Testing second-order perturbation theory for a quadratic-plus-sextic potential on the line

(a) A particle on the line has H = −d²/dx² + V with V = x⁶/20 + x² (ħ²/2m = 1). E₀ is its lowest energy. Let C be the energy through second order in P = x⁶/20. First order is too high and the second-order term is negative, which suggests E₀ ≥ C. Prove or refute this.
(b) As in (a), with V = x⁶/12 + x² and P = x⁶/12.

Bounds are rounded outwards (lower ones down, upper ones up), and in the proof C is rounded towards E₀. Gaps and percentages come from the rounded numbers as printed.

(a) The ground state has no node, so work among even states. By symmetry all formulas are written for x > 0.

Without P the state is φ = e^(−x²/2), at energy 1. Averaging over the normalized φ², ⟨xⁿ⁺²⟩/⟨xⁿ⟩ = (n + 1)/2, so ⟨x²⟩ = 1/2, ⟨x⁴⟩ = 3/4, ⟨x⁶⟩ = 15/8, ⟨x⁸⟩ = 105/16, ⟨x¹⁰⟩ = 945/32 and ⟨x¹²⟩ = 10395/64. Then the first order is ⟨x⁶/20⟩ = 3/32. The correction gφ solves −g″ + 2xg′ = 3/32 − x⁶/20, and matching powers gives g = −x⁶/240 − x⁴/64 − 3x²/64. The second order is
  ⟨g(P − 3/32)⟩ = ⟨−x¹²/4800 − x¹⁰/1280 − 3x⁸/1280 + x⁶/2560 + 3x⁴/2048 + 9x²/2048⟩ = −693/20480 − 189/8192 − 63/4096 + 3/4096 + 9/8192 + 9/4096 = −699/10240
so C = 1 + 3/32 − 699/10240 = 10501/10240 < 1.0255.

For real W(x), integrating ‖ψ′ + Wψ‖² by parts gives H = A†A + U, with A = d/dx + W and U = V + W′ − W² (W(0) = 0 leaves no boundary term). As A†A ≥ 0, E₀ ≥ inf U, and a number lies under U if the difference can be written with no negative term. With W = bx³ + ax, U = (1/20 − b²)x⁶ − 2abx⁴ + (−a² + 3b + 1)x² + a, and inf U is largest near a = 1.05 and b = 0.0592. For W = 3x³/50 + 26x/25,
  W′ = 9x²/50 + 26/25 and W² = 9x⁶/2500 + 78x⁴/625 + 676x²/625
  U = 29x⁶/625 − 78x⁴/625 + 123x²/1250 + 26/25
  U − 26/25 = 29x⁶/625 − 78x⁴/625 + 123x²/1250 = (29/625)x²(x² − 39/29)² + 21x²/1450 ≥ 0
so E₀ ≥ 26/25 = 1.04. That exceeds C, so the claim is true here.

Upper bound. The mean energy of any trial state is at least E₀. The state ψ = e^(−ax²/2) has ⟨xⁿ⁺²⟩/⟨xⁿ⟩ = (n + 1)/(2a), and kinetic energy a/2. So ⟨H⟩ = a/2 + 3/(32a³) + 1/(2a), which has a minimum near a = 1.18, and a = 5/4 gives E₀ ≤ 5/8 + 6/125 + 2/5 = 1073/1000 = 1.073.

A more flexible state does better. Take ψ = (1 + x²/3)φ with φ = e^(−5x²/6), so that ψ′/φ = −5x³/9 − x. Averaging over the normalized φ², ⟨xⁿ⁺²⟩/⟨xⁿ⟩ = 3(n + 1)/10, so ⟨x²⟩ = 3/10, ⟨x⁴⟩ = 27/100, ⟨x⁶⟩ = 81/200, ⟨x⁸⟩ = 1701/2000 and ⟨x¹⁰⟩ = 45927/20000. Then
  norm = ⟨x⁴/9 + 2x²/3 + 1⟩ = 3/100 + 1/5 + 1 = 123/100
  kinetic = ⟨25x⁶/81 + 10x⁴/9 + x²⟩ = 1/8 + 3/10 + 3/10 = 29/40
  potential = ⟨x¹⁰/180 + x⁸/30 + 29x⁶/180 + 2x⁴/3 + x²⟩ = 5103/400000 + 567/20000 + 261/4000 + 9/50 + 3/10 = 234543/400000
and E₀ ≤ (29/40 + 234543/400000)/(123/100) < 1.0662.

So 1.0400 ≤ E₀ ≤ 1.0662, a gap of 2.5% of the zero-point energy. Numerically (uncertified) E₀ ≈ 1.06529. On the same scale the lower bound misses it by 2.4%, and the upper bounds 1.0730 and 1.0662 by 0.72% and 0.085%. C ≈ 1.02549 lies below the numerical E₀ by 3.7% of that scale.

(b) Without P the state is φ = e^(−x²/2), at energy 1. Averaging over the normalized φ², ⟨xⁿ⁺²⟩/⟨xⁿ⟩ = (n + 1)/2, so ⟨x²⟩ = 1/2, ⟨x⁴⟩ = 3/4, ⟨x⁶⟩ = 15/8, ⟨x⁸⟩ = 105/16, ⟨x¹⁰⟩ = 945/32 and ⟨x¹²⟩ = 10395/64. Then the first order is ⟨x⁶/12⟩ = 5/32. The correction gφ solves −g″ + 2xg′ = 5/32 − x⁶/12, and matching powers gives g = −x⁶/144 − 5x⁴/192 − 5x²/64. The second order is
  ⟨g(P − 5/32)⟩ = ⟨−x¹²/1728 − 5x¹⁰/2304 − 5x⁸/768 + 5x⁶/4608 + 25x⁴/6144 + 25x²/2048⟩ = −385/4096 − 525/8192 − 175/4096 + 25/12288 + 25/8192 + 25/4096 = −1165/6144
so C = 1 + 5/32 − 1165/6144 = 5939/6144 < 0.9667.

With W = ax, U = x⁶/12 + (1 − a²)x² + a, and inf U is largest near a = 1.03. For W = x,
  W′ = 1 and W² = x²
  U = x⁶/12 + 1
  U − 1 = x⁶/12 ≥ 0
so E₀ ≥ 1. That exceeds C, so the claim is true here.

Upper bound. The state ψ = e^(−ax²/2) has ⟨xⁿ⁺²⟩/⟨xⁿ⟩ = (n + 1)/(2a), and kinetic energy a/2. So ⟨H⟩ = a/2 + 5/(32a³) + 1/(2a), which has a minimum near a = 1.26, and a = 4/3 gives E₀ ≤ 2/3 + 135/2048 + 3/8 = 6805/6144 < 1.1076.

A more flexible state does better. Take ψ = (1 + x²/3)φ with φ = e^(−7x²/8), so that ψ′/φ = −7x³/12 − 13x/12. Averaging over the normalized φ², ⟨xⁿ⁺²⟩/⟨xⁿ⟩ = 2(n + 1)/7, so ⟨x²⟩ = 2/7, ⟨x⁴⟩ = 12/49, ⟨x⁶⟩ = 120/343, ⟨x⁸⟩ = 240/343 and ⟨x¹⁰⟩ = 4320/2401. Then
  norm = ⟨x⁴/9 + 2x²/3 + 1⟩ = 4/147 + 4/21 + 1 = 179/147
  kinetic = ⟨49x⁶/144 + 91x⁴/72 + 169x²/144⟩ = 5/42 + 13/42 + 169/504 = 55/72
  potential = ⟨x¹⁰/108 + x⁸/18 + 7x⁶/36 + 2x⁴/3 + x²⟩ = 40/2401 + 40/1029 + 10/147 + 8/49 + 2/7 = 4124/7203
and E₀ ≤ (55/72 + 4124/7203)/(179/147) < 1.0976.

So 1.0000 ≤ E₀ ≤ 1.0976, a gap of 8.9% of the zero-point energy. Numerically (uncertified) E₀ ≈ 1.09575. On the same scale the lower bound misses it by 8.7%, and the upper bounds 1.1076 and 1.0976 by 1.1% and 0.17%. C ≈ 0.96663 lies below the numerical E₀ by 12% of that scale.